Raising a lower bound with batches of operators: 8 electrons in 6 orbitals of the molecule [SeH4] with its Se–H5 bond stretched to 2.00 Å

The molecule H₄Se (SMILES [SeH4]), with its Se–H5 bond stretched from 1.47 to 2.00 Å. Bond lengths in Å: Se–H3, Se–H4 1.66. We keep 8 electrons in 6 delocalized RHF/def2-SVP orbitals, named by their main parts, and freeze the other 30. Filled in the mean field: 1 = sp(Se) + σ(Se–H5) + σ(Se–H3) + σ(Se–H4), 2 = σ(Se–H3) − σ(Se–H4), 3 = sp(Se) − σ(Se–H5), 4 = sp(Se) − σ(Se–H3) − σ(Se–H4). Empty: 5 = σ*(Se–H5), 6 = σ*(H3–Se–H4).

Let a_p and b_p remove an up and a down electron from orbital p, and E_pq = a_p†a_q + b_p†b_q. Then H = Σ h_pq E_pq + ½ Σ (pq|rs) (E_pq E_rs − δ_qr E_ps) is defined by these rounded integrals, with h_pq = h_qp and (pq|rs) = (qp|rs) = (rs|pq). Any others are set to zero. That can drop small repulsion integrals, apart from their mean field, which we add to h. With that and the rounding, this H is only a model of the active space. Energies are in millihartree.
h11 = −3212, h22 = −2837, h33 = −2676, h44 = −2342, h55 = −2330, h66 = −2253, h13 = −19, h14 = −65, h15 = −236, h26 = 261, h34 = −94, h35 = 208, h45 = −32
(11|11) = 460, (11|22) = 375, (11|33) = 373, (11|44) = 320, (11|55) = 348, (11|66) = 370, (22|22) = 403, (22|33) = 307, (22|44) = 340, (22|55) = 299, (22|66) = 395, (33|33) = 388, (33|44) = 291, (33|55) = 371, (33|66) = 302, (44|44) = 324, (44|55) = 299, (44|66) = 348, (55|55) = 411, (55|66) = 296, (66|66) = 414
(12|12) = 85, (13|13) = 73, (14|14) = 39, (15|15) = 47, (16|16) = 38, (24|24) = 101, (25|25) = 22, (26|26) = 80, (34|34) = 42, (35|35) = 89, (45|45) = 52, (46|46) = 92, (56|56) = 35
(11|13) = 19, (11|14) = 34, (11|15) = 65, (11|26) = −69, (11|34) = 24, (11|35) = −48, (22|14) = −29, (22|15) = 26, (22|34) = 23, (22|35) = −44, (22|45) = 37, (33|14) = 38, (33|15) = 21, (33|26) = −54, (33|45) = −40, (44|14) = −17, (44|26) = 22, (44|45) = 22, (55|13) = −48, (55|14) = 26, (55|15) = 20, (55|26) = −30, (55|34) = −42, (55|35) = 49, (55|45) = −51, (66|13) = 19, (66|14) = −26, (66|15) = 21, (66|34) = 27, (66|35) = −44, (66|45) = 47
(12|16) = −28, (12|24) = −74, (12|25) = −16, (12|46) = −58, (12|56) = −41, (13|26) = −15, (13|34) = 45, (13|35) = −37, (13|45) = 16, (14|26) = −33, (14|45) = −24, (15|26) = −28, (15|35) = −27, (24|25) = 34, (24|46) = 87, (24|56) = 52, (25|46) = 37, (26|35) = 21, (26|45) = 27, (34|35) = −50, (34|45) = 25, (35|45) = −42, (46|56) = 49

E₀ is the lowest energy of this finite-basis H for 8 electrons with total spin 0. ⟨H⟩ is linear in the moments γ_pq = ⟨E_pq⟩ and Γ(pq|rs) = ⟨E_pq E_rs⟩ − δ_qr γ_ps, the spin-free one- and two-electron reduced density matrices (RDMs). As H is real, we can take the state to be real, with γ_pq = γ_qp and Γ(pq|rs) = Γ(rs|pq) = Γ(qp|sr). Minimizing ⟨H⟩ over all values of the moments that meet a chosen set of necessary conditions is a semidefinite program, and gives a lower bound (the variational 2-RDM method, or bootstrap).

Our operators are the excitations E_pq, the triplet excitations M_pq = √6 b_p†a_q, the singlet pairs S_pq = b_q a_p + b_p a_q, the triplet pairs T_pq = √6 a_q a_p, the hole pairs S† and T†, and c_p = √2 a_p and c†. The square roots only clear fractions. Averaging a state over all directions of its spin leaves γ and Γ unchanged, so we always do so, for trial states too. Then γ and Γ determine the averages of our operators' products.

The N-representability conditions that we impose are:
- Sum rules, two for the number of electrons and one for the total spin: Σ γ_pp = 8, Σ_r Γ(pq|rr) = 7γ_pq and Σ_r Γ(pr|rq) = −2γ_pq.
- Box bounds: 0 ≤ γ_pp ≤ 2, 0 ≤ Γ(pp|qq) ≤ 4, and any other γ is within ±1 and Γ within ±2.
- ⟨A†A⟩ ≥ 0 for each single operator A above.
- The square O†O has ⟨O†O⟩ ≥ 0 for every real combination O of the operators in a chosen basis, so that their moment matrix ⟨A†B⟩ is positive semidefinite. It has a block for each type of operator, and the constant 1 counts as type E. Complete blocks give the P (S, T), Q (S†, T†) and G (E, M) conditions.

This H is small enough to diagonalize, so we do that first. To make a trial state, we take the main kets of the exact lowest state, and optimize and round their amplitudes. This trial state, which we don't normalize, gives an upper bound. In its kets, pq creates the singlet pair a_p†b_q† + a_q†b_p†, and pp creates a_p†b_p†.
ψ = 200|11 22 33 44⟩ − 28|11 22 33 55⟩ − 28|11 22 44 55⟩ − 21|11 22 34 55⟩ − 19|11 22 33 66⟩ + 11|11 24 33 56⟩ − 11|11 33 44 66⟩ − 8|11 22 33 45⟩ − 6|13 22 44 55⟩ − 5|22 33 44 55⟩ + 4|15 26 33 44⟩ + 3|11 22 55 66⟩ − 3|11 26 35 44⟩ − 3|11 33 44 55⟩ + 3|11 33 55 66⟩ + 3|15 22 33 44⟩ − 3|22 33 44 66⟩ + 2|11 22 34 66⟩ − 2|11 22 35 66⟩ − 2|11 22 45 66⟩ − 2|11 23 46 55⟩ + 2|11 26 33 45⟩ + 2|11 26 44 55⟩ + 2|11 33 45 66⟩ + 2|14 22 33 55⟩ + |11 34 55 66⟩
Its energy is U ≈ −13270.912, and its correlation energy, counted from its first ket, is 56. The orbitals hold 1.99, 1.98, 1.94, 1.91, 0.13 and 0.04 electrons, each rounded separately. By the gap we mean U minus the lower bound, and by a gain or loss a rise or fall of the lower bound. We also solve with complete blocks beforehand, and use that bound and E₀ to judge our progress and decide when to stop.

We start with these operators in the basis:
Complete blocks: E, M, S, T
The bound is then −13290.09.

For a large molecule, one solve for each operator is too slow, so here we add batches of up to 8. A candidate is an operator or small group that would give its block a negative eigenvalue at the minimizer, and its square is that of the lowest eigenvector. In each round we shortlist up to 80 candidates, by cheap estimates that use ψ. Choices are made before rounding, and ties or very near ties are broken arbitrarily. Gains, losses and computed bounds follow from the rounded gaps, so a very small gain or loss shows as zero. Moments, matrix entries, weights and other diagnostics are each rounded from unrounded values, so they can disagree in the last digits, or show as zero when small. Numbers are computed in floating point unless they are called proved. Proved bounds are rounded outwards, and the windows between them come from the printed numbers, as do percentages. By the minimizer we mean the optimal moments, taken near their analytic centre if they aren't unique.

If a square averages to −v at the minimizer, forcing it up to zero should raise the bound by about kv²/2, where k is its stiffness. A new operator often gains more than that, since it allows other squares too. One extra solve gives the stiffness of every square: 1/k = gᵀ(∇²Φ)⁻¹g, where g is the gradient of that average with respect to the independent moments, and Φ = −μ Σ log det is the interior-point solver's barrier, summed over the blocks and scalar inequalities, at the central path's point with μ = gap/200.

Candidates can overlap, if they push the minimizer the same way. With C_ij = g_iᵀ(∇²Φ)⁻¹g_j, the overlap of two is C_ij/√(C_ii C_jj), and a batch's joint estimate is the maximum of w·v − wᵀCw/2 over weights w ≥ 0. We fill batches in several ways: by violation per operator, by estimate per operator, by whatever adds most to the joint estimate per operator, and by estimate within each of the two most promising blocks, if that gives a full batch that is new. To offset the factors √6, we divide the violations in blocks M, T and T† by 3 before comparing them. We then solve again for each batch and keep the best. The gains of single candidates and pairs are shown only for comparison, and the pairs are mostly those with the lowest and highest overlaps.

The dual solution is a certificate: it writes ⟨H⟩ as the bound plus nonnegative terms, such as weighted squares. A term's slack is its value in ψ, so the slacks add up to the gap and show where the bound, or ψ, falls short. In a tight certificate, an operator's square can therefore have a large weight only if the operator nearly annihilates ψ. A certificate's split into squares isn't unique, so squares that we quote in different places can come from different splits.

Round 1. The gap is 19.18.
Terms with most slack, taking at most one from each block: the square of E26 + 0.62 E45 − 0.61 E14 − 0.96 + … with weight 92 has 3.3; the square of S66 + 0.48 S55 + 0.23 S44 − 0.17 S26 + … with weight 26 has 1.7; the square of M12 − M24 − 0.92 M46 − 0.77 M25 + … with weight 12 has 1.3.
The off-diagonal moments that lower the minimizer's energy most, relative to ψ, are γ26 = −0.015 (−0.001 in ψ; coefficient 522 in ⟨H⟩, counting every term with this moment), Γ(46|46) = −0.25 (−0.18 in ψ; coefficient 92 in ⟨H⟩) and Γ(35|35) = −0.33 (−0.26 in ψ; coefficient 89 in ⟨H⟩).
The candidates in any of the batches:
add | lowest eigenvector of the enlarged matrix | eigenvalue −v | eigenvector's square in ψ | k | kv²/2 | gain
S11†, S33†, S55† | 0.8 S33† + 0.6 S11† + 0.2 S55† | −0.13 | 0.013 | 270 | 2.3 | 2.35
S11†, S66† | S11† + 0.08 S66† | −0.013 | 0.019 | 1400 | 0.12 | 0.18
S15†, S26† | 0.7 S26† − 0.7 S15† | −0.0083 | 0.0039 | 4400 | 0.15 | 0.24
S16†, S25†, S46† | 0.9 S25† + 0.4 S16† + 0.4 S46† | −0.020 | 0.0033 | 2200 | 0.44 | 0.82
S25†, S46† | 0.9 S25† + 0.4 S46† | −0.017 | 0.0038 | 1900 | 0.27 | 0.42
S33†, S44†, S55† | 0.8 S33† + 0.6 S44† + 0.2 S55† | −0.18 | 0.019 | 82 | 1.3 | 1.34
T26†, T45† | 0.9 T26† + 0.4 T45† | −0.020 | 0.0025 | 1300 | 0.26 | 0.58
T34†, T35† | 0.7 T35† − 0.7 T34† | −0.018 | 0.0006 | 760 | 0.12 | 0.33
Some pairs of them:
one | other | overlap | gain from both
S11†, S33†, S55† | S16†, S25†, S46† | 0.16 | 2.94
S11†, S33†, S55† | S25†, S46† | 0.15 | 2.54
S11†, S33†, S55† | T34†, T35† | −0.25 | 3.01
T26†, T45† | T34†, T35† | −0.11 | 1.33
The batches:
filled by | candidates | sum of estimates | joint estimate | gain
most violated | S33†, S44†, S55†; S25†, S46†; S11†, S66† | 1.69 | 1.6 | 5.28
highest estimates | S11†, S33†, S55†; S16†, S25†, S46†; T26†, T45† | 3.00 | 2.5 | 3.30
best joint estimate | S11†, S33†, S55†; T34†, T35†; T26†, T45† | 2.68 | 3.0 | 3.79
block S† only | S11†, S33†, S55†; S16†, S25†, S46†; S15†, S26† | 2.89 | 2.5 | 3.39
We keep S11†, S25†, S33†, S44†, S46†, S55† and S66†. The new certificate has S66† in the square of S11† + 0.53 S44† + 0.32 S33† + 0.11 S66† + …, with weight 38, and its cross terms with S66† supply 16 of the coefficient 38 of Γ(16|16) in ⟨H⟩.

Round 2. The gap is 13.90.
Terms with most slack: the square of E24 + 0.9 E46 − 0.84 E12 + 0.71 E56 + … with weight 114 has 2.5; the square of M25 + 0.97 M46 − 0.94 M12 + 0.85 M24 + … with weight 12 has 1.1.
Off the diagonal, the energy is lowered most by γ26 = −0.019 (−0.001 in ψ; coefficient 522 in ⟨H⟩), Γ(46|46) = −0.26 (−0.18 in ψ; coefficient 92 in ⟨H⟩) and Γ(26|26) = −0.19 (−0.11 in ψ; coefficient 80 in ⟨H⟩).
The candidates in any of the batches:
add | eigenvector | −v | in ψ | k | kv²/2 | gain
S13† | 0.8 S13† − 0.5 S44† − 0.3 S11† − 0.2 S33† + … | −0.016 | 0.0061 | 450 | 0.06 | 0.14
S14† | 0.7 S14† − 0.6 S44† − 0.3 S11† − 0.2 S33† + … | −0.0058 | 0.0075 | 900 | 0.02 | 0.04
S15† | 0.7 S15† + 0.5 S33† + 0.5 S11† + 0.3 S44† + … | −0.0043 | 0.0032 | 3000 | 0.03 | 0.09
S16† | 0.7 S25† + 0.7 S16† + 0.3 S46† | −0.0069 | 0.0031 | 5200 | 0.12 | 0.22
S22† | 0.7 S22† + 0.5 S44† + 0.3 S11† + 0.3 S33† + … | −0.084 | 0.016 | 130 | 0.46 | 1.30
S24† | 0.7 S25† + 0.5 S24† + 0.5 S46† | −0.011 | 0.0049 | 1900 | 0.11 | 0.27
S26† | 0.6 S26† − 0.6 S11† − 0.5 S44† − 0.1 S33† + … | −0.0094 | 0.014 | 1900 | 0.08 | 0.20
S34† | 0.7 S34† − 0.6 S44† − 0.2 S11† − 0.2 S55† + … | −0.024 | 0.010 | 510 | 0.15 | 0.21
S35† | 0.7 S35† − 0.5 S33† − 0.5 S44† − 0.2 S11† + … | −0.024 | 0.0039 | 680 | 0.20 | 0.33
T15†, T35† | 0.7 T15† − 0.7 T35† | −0.020 | 0.0012 | 1600 | 0.32 | 0.70
T15†, T35†, T45† | 0.7 T35† − 0.7 T15† − 0.2 T45† | −0.027 | 0.0031 | 1400 | 0.51 | 1.05
T26†, T45† | 0.9 T26† + 0.3 T45† | −0.011 | 0.0037 | 1200 | 0.07 | 0.17
Some pairs of them:
one | other | overlap | gain from both
S14† | T26†, T45† | 0.10 | 0.20
S22† | S24† | −0.21 | 1.74
S24† | S26† | 0.40 | 0.39
S34† | T15†, T35†, T45† | 0.24 | 1.12
The batches:
filled by | candidates | sum of estimates | joint estimate | gain
most violated | S22†; S35†; S34†; S13†; S24†; S26†; S16†; S14† | 1.20 | 1.1 | 3.47
highest estimates | S22†; S35†; T15†, T35†, T45†; S34†; S16†; S24† | 1.55 | 1.2 | 2.94
best joint estimate | S22†; S24†; S35†; T15†, T35†; S34†; T26†, T45† | 1.31 | 1.3 | 3.30
block S† only | S22†; S35†; S34†; S16†; S24†; S26†; S13†; S15† | 1.21 | 1.1 | 3.42
We keep S13†, S14†, S16†, S22†, S24†, S26†, S34† and S35†. To see why S34† and S55† go together, note that S34†|11 22 34 55⟩ = −S55†|11 22 33 44⟩. These kets have amplitudes −21 and 200 in ψ, so they cancel in S34† − 0.1 S55†. Its square averages to 0.0017 in ψ, against 0.042 for S34† alone. The new certificate has S34† in the square of S34† + 0.83 S13† + 0.61 S14† − 0.39 S35† − 0.15 S55† + …, with weight 30, and its cross terms with S34† supply −24 of the coefficient −80 of Γ(33|45) in ⟨H⟩.

Round 3. The gap is 10.43.
Slack in each block or other part of the certificate, leaving out any that rounds to zero: single operators 0.3, E 6.2, M 2.6, S 0.2, S† 1.1.
The candidates in any of the batches:
add | eigenvector | −v | in ψ | k | kv²/2 | gain
S12† | 0.7 S12† − 0.5 S25† − 0.4 S46† − 0.3 S24† + … | −0.0048 | 0.0050 | 2900 | 0.03 | 0.06
S12†, S23†, S56† | 0.7 S24† + 0.6 S23† − 0.4 S12† + 0.2 S46† + … | −0.026 | 0.0027 | 1800 | 0.61 | 1.34
S15† | 0.7 S15† − 0.6 S26† + 0.2 S33† + 0.2 S44† + … | −0.0093 | 0.0042 | 5500 | 0.24 | 0.46
S23† | 0.8 S23† + 0.4 S46† + 0.4 S24† + 0.3 S25† + … | −0.010 | 0.0033 | 1900 | 0.10 | 0.16
S36† | 0.6 S25† + 0.6 S46† + 0.3 S36† + 0.3 S24† + … | −0.0026 | 0.0010 | 8700 | 0.03 | 0.09
S45† | 0.6 S45† − 0.5 S33† + 0.5 S22† − 0.2 S14† + … | −0.025 | 0.0045 | 900 | 0.28 | 0.60
S56† | 0.9 S24† + 0.2 S46† + 0.2 S25† + 0.1 S56† + … | −0.0077 | 0.0018 | 5600 | 0.17 | 0.36
T16†, T25†, T46† | 0.7 T25† − 0.6 T16† + 0.2 T46† | −0.017 | 0.0055 | 1700 | 0.25 | 0.50
T26†, T45† | 0.9 T26† + 0.4 T45† | −0.012 | 0.0029 | 1600 | 0.12 | 0.18
Some pairs of them:
one | other | overlap | gain from both
S15† | S23† | 0.05 | 0.61
S15† | S45† | 0.14 | 0.94
S15† | T16†, T25†, T46† | 0.21 | 0.85
T16†, T25†, T46† | T26†, T45† | −0.39 | 1.13
The batches:
filled by | candidates | sum of estimates | joint estimate | gain
most violated | S45†; S23†; S15†; S56†; S12†; S36†; T26†, T45† | 0.97 | 1.1 | 3.04
highest estimates | S45†; S15†; S12†, S23†, S56†; T16†, T25†, T46† | 1.38 | 1.2 | 3.13
best joint estimate | S45†; S56†; S15†; S23†; S36†; T16†, T25†, T46† | 1.07 | 1.2 | 2.65
We keep S12†, S15†, S23†, S45†, S56†, T16†, T25† and T46†. Note that S24†|11 24 33 56⟩ = −2 S56†|11 22 33 44⟩ and S24†|11 26 33 45⟩ = S56†|11 22 33 44⟩. In ψ, |11 24 33 56⟩, |11 26 33 45⟩ and |11 22 33 44⟩ have amplitudes 11, 2 and 200, so they cancel in S24† + 0.1 S56†. Its square averages to 0.00053 in ψ, against 0.019 for S24† alone. The new certificate has S56† in the square of S24† − 0.49 S12† + 0.3 S46† + 0.11 S56† + …, with weight 137, and its cross terms with S56† supply 31 of the coefficient 74 of Γ(25|46) in ⟨H⟩.

With 23 operators added, the bound is −13278.21 and the gap is 7.30. We stop here, because we find too few candidates to choose between batches.

To judge what completing one block would gain, we can add up kv²/2 over the negative eigenvectors that it would have at the last minimizer:
block | lowest eigenvalue | Σ kv²/2 | gain
S† | −0.0014 | 0.01 | 0.04
T† | −0.016 | 0.60 | 2.19
Completing every block, which gives all of P, Q and G, would leave a gap of 5.07. Adding the T1 and T2 conditions as well, ⟨O†O + OO†⟩ ≥ 0 for every cubic O, would leave 1.029.

Call an orbital full if it holds over 1.5 electrons in ψ, empty if under 0.5, and otherwise half-full. This is what the bound loses when a whole class of operators is taken out of the basis, leaving aside the constant and any linear operators:
block | takes electrons from | puts them into | operators | loss
E | full | full | 16 | 18.48
E | empty | full | 8 | 33.6
E | full | empty | 8 | 26.6
E | empty | empty | 4 | 4.46
M | full | full | 16 | 1.69
M | empty | full | 8 | 1.05
M | full | empty | 8 | 0.78
M | empty | empty | 4 | 0.53
S | full, full | – | 10 | 0.50
S | empty, full | – | 8 | 0.15
S | empty, empty | – | 3 | 0.50
S† | – | full, full | 10 | 10.52
S† | – | empty, full | 7 | 3.39
S† | – | empty, empty | 3 | 8.54
T | full, full | – | 6 | 0.00
T | empty, full | – | 8 | 0.00
T | empty, empty | – | 1 | 0.00
T† | – | empty, full | 3 | 0.27

The sum-of-squares certificate for the conditions that we chose, rounded to rational numbers and verified in exact arithmetic, proves E₀ ≥ −13278.22. These are some of its main squares:
weight | operator | slack
145 | E46 + 0.55 E24 + 0.39 E16 − 0.3 E12 + … | 0.7
143 | S24† − 0.38 S12† + 0.33 S25† + 0.32 S46† + … | 0.2
122 | E26 − 0.68 E15 + 0.17 E44 − 0.51 + … | 0.8
91 | E35 + 0.43 E55 − 0.32 E45 − 0.61 + … | 0.6
51 | S11† + 0.55 S44† + 0.49 S22† − 0.25 S26† + … | 0.4
19 | M33 + 0.71 M44 − 0.54 M26 + 0.51 M35 + … | 0.2
Since E46 takes an electron from the nearly empty σ*(H3–Se–H4), it nearly annihilates ψ, and its square averages to only 0.027 there.
Since S24† puts an electron into the nearly full orbital 2, it nearly annihilates ψ, and its square averages to only 0.019 there.

With the trial state, we have proved −13278.22 ≤ E₀ ≤ −13270.91, a window of 7.31, or 13% of ψ's correlation energy. Our earlier diagonalization gave E₀ ≈ −13271.90, so the lower bound is off by 6.32 and the upper by 0.99.